Building a superpotential for the smeared Cornell potential for bottomonium, one function at a time

In the continuum in three dimensions, H = −0.2∇² + V(r), in GeV and GeV⁻¹, for two quarks of mass 5, with V(r) = −0.6 erf(2r)/r + 0.18r. Bound the lowest level E with ℓ = 0 and with ℓ = 1 by factorizing H. Errors are relative to the kinetic energy.

Bounds are rounded outwards (lower ones down, upper ones up). Errors come from the printed numbers, unless stated otherwise.

For ℓ = 0 and any φ(r), let A = d/dr − 1/r + φ. On reduced radial functions H = 0.2A†A + L, where L = V + 0.2(φ′ + 2φ/r − φ²), so E ≥ inf L (Barta), as A†A ≥ 0. If the solution of Au = 0 has a finite norm and energy, it gives the upper bound ⟨L⟩. Maximizing inf L is a convex problem. Of 32 candidate terms, each step adds the one that does best and can be rounded and proved in interval arithmetic, with near ties going to the shorter formula. A few of the others, picked by rank, are compared with it, using unrounded and uncertified optima. The tables give each step's bounds, L at a few radii, and the time to round and prove the lower bound. Errors are measured from the middle of the node count's interval.

1. Alone, r e^(−0.5r) leaves an error of 8.7%. Using r/√(0.25 + r²) instead would make it 2.5 times as large, and using √(2 + r) instead would make it 3.9 times as large. With φ = 2.18r e^(−0.5r), L = 0.18r − 0.6 erf(2r)/r + 1.308e^(−0.5r) − 0.218r e^(−0.5r) − 0.95048r²e^(−r) ≥ −0.149, tightest at r ≈ 0.32 and 1.7.
2. Adding r/√(0.25 + r²) removes 54% of the error. That gain would be 99% as large with r/(4 + r²), 57% with √(5 + r) and 18% with 1/r. With φ = 1.6r e^(−0.5r) + 0.37r/√(0.25 + r²), L = 0.18r − 0.6 erf(2r)/r + 0.222/√(0.25 + r²) + 0.96e^(−0.5r) − 0.16r e^(−0.5r) − 0.02738r²/(0.25 + r²) − 0.2368r²e^(−0.5r)/√(0.25 + r²) − 0.074r²/(0.25 + r²)^(3/2) − 0.512r²e^(−r) ≥ −0.133, tightest at r ≈ 0.57 and 1.4. Here u = r exp(−0.37√(0.25 + r²) + 6.4e^(−0.5r) + 3.2r e^(−0.5r)).
3. Adding r/(0.25 + r²) removes 44% of the error. That gain would be 63% as large with r e^(−0.25r²), under 1% with e^(−2r) and under 1% with a constant. With φ = 0.6r e^(−0.5r) + 1.29r/√(0.25 + r²) − 0.282r/(0.25 + r²), φ′ = 0.3(2 − r)e^(−0.5r) + 2.58/(1 + 4r²)^(3/2) + 1.128(1 + 2r)(2r − 1)/(1 + 4r²)² and L ≥ −0.127, tightest at r ≈ 0.53 and 1.3.
4. Adding r e^(−0.25r²) removes 88% of the error. That gain would be 93% as large with √r. With φ = 1.05r e^(−0.5r) + 1.445r/√(0.25 + r²) − 0.359r/(0.25 + r²) − 0.4245r e^(−0.25r²), φ′ = 0.525(2 − r)e^(−0.5r) + 2.89/(1 + 4r²)^(3/2) + 1.436(1 + 2r)(2r − 1)/(1 + 4r²)² + 0.21225(r² − 2)e^(−0.25r²) and L ≥ −0.12039, tightest at r ≈ 0.70, 1.4 and 2.0.
5. Adding r e^(−4r²) removes 46% of the error. That gain would be 92% as large with r/√(0.04 + r²). With φ = 1.23r e^(−0.5r) + 1.32r/√(0.25 + r²) − 0.3126r/(0.25 + r²) − 0.4696r e^(−0.25r²) − 0.0518r e^(−4r²), φ′ = 0.615(2 − r)e^(−0.5r) + 2.64/(1 + 4r²)^(3/2) + 1.2504(1 + 2r)(2r − 1)/(1 + 4r²)² + 0.2348(r² − 2)e^(−0.25r²) + 0.0518(8r² − 1)e^(−4r²) and L ≥ −0.11996, tightest at r ≈ 0.21, 0.59, 1.2 and 2.2.

A validated node count gives −0.1194490 < E < −0.1194488, with a kinetic energy near 0.339.
step | lower | error | upper | error | L(0.2) | L(0.55) | L(0.99) | L(1.6) | L(3) | time
1 | −0.149 | 8.7% | u ∉ L² | – | −0.136 | −0.125 | −0.105 | −0.147 | 0.060 | 20 ms
2 | −0.133 | 4.0% | −0.1169 | 0.75% | −0.053 | −0.132 | −0.125 | −0.131 | 0.084 | 40 ms
3 | −0.127 | 2.2% | −0.1182 | 0.37% | −0.1238 | −0.1270 | −0.1246 | −0.1217 | 0.0447 | 80 ms
4 | −0.12039 | 0.28% | −0.119427 | 0.0065% | −0.11833 | −0.11930 | −0.11981 | −0.12031 | −0.0969 | 0.1 s
5 | −0.11996 | 0.15% | −0.119426 | 0.0068% | −0.11989 | −0.11992 | −0.11980 | −0.11920 | −0.0975 | 0.2 s

Refitting without one term multiplies the final unrounded error by 15 (r e^(−0.5r)), 9.3 (r/√(0.25 + r²)), 6.5 (r/(0.25 + r²)), 15 (r e^(−0.25r²)) and 1.9 (r e^(−4r²)). At step 5 the dual optimum (uncertified), the lowest-energy distribution that these terms can't rule out, puts probabilities 0.0469, 0.3297, 0.5026 and 0.1208 at r ≈ 0.2110, 0.5902, 1.193 and 2.170. Its ⟨r⟩ ≈ 1.07 and ⟨V⟩ ≈ −0.457 compare with the true 1.07 and −0.458.

For ℓ = 1, L = V + 0.2(φ′ + 4φ/r − φ²).

1. Alone, √(0.5 + r) leaves an error of 1.4%. Using r/√(1 + r²) instead would make it 8.3 times as large, and using r e^(−0.5r) instead would make it 9.3 times as large. With φ = 0.879√(0.5 + r), L = −0.0772641 + 0.0254718r + 0.7032√(0.5 + r)/r − 0.6 erf(2r)/r + 0.0879/√(0.5 + r) ≥ 0.284, tightest at r ≈ 1.0 and 2.6. Here u = r² exp(−0.586(0.5 + r)^(3/2)).
2. Adding r e^(−4r²) removes 37% of the error. That gain would be 19% as large with r/√(1 + r²). With φ = 0.875√(0.5 + r) − 0.7r e^(−4r²), L = −0.0765625 + 0.026875r + 0.7√(0.5 + r)/r − 0.6 erf(2r)/r + 0.0875/√(0.5 + r) + 0.245r√(0.5 + r)e^(−4r²) − 0.7e^(−4r²) + 1.12r²e^(−4r²) − 0.098r²e^(−8r²) ≥ 0.2858, tightest at r ≈ 1.5. Here u = r² exp(−7(0.5 + r)^(3/2)/12 − 0.0875e^(−4r²)).
3. Adding e^(−2r) removes 55% of the error. That gain would be 79% as large with r e^(−2r). With φ = 0.8727√(0.5 + r) − 0.4r e^(−4r²) − 0.14e^(−2r), φ′ = 0.43635/√(0.5 + r) + 0.4(8r² − 1)e^(−4r²) + 0.28e^(−2r) and L ≥ 0.2875, tightest at r ≈ 1.2 and 2.3.

A validated node count gives 0.2888706 < E < 0.2888707, with a kinetic energy near 0.347.
step | lower | error | upper | error | L(0.5) | L(1.1) | L(1.7) | L(2.5) | L(4) | time
1 | 0.284 | 1.4% | 0.28919 | 0.092% | 0.4185 | 0.2844 | 0.2859 | 0.2844 | 0.2890 | 20 ms
2 | 0.2858 | 0.88% | 0.288934 | 0.018% | 0.3004 | 0.2905 | 0.2860 | 0.2861 | 0.2934 | 50 ms
3 | 0.2875 | 0.40% | 0.288898 | 0.0079% | 0.3005 | 0.2879 | 0.2880 | 0.2878 | 0.2960 | 70 ms

These factorizations alone put the excitation energy between 0.4069 and 0.4089.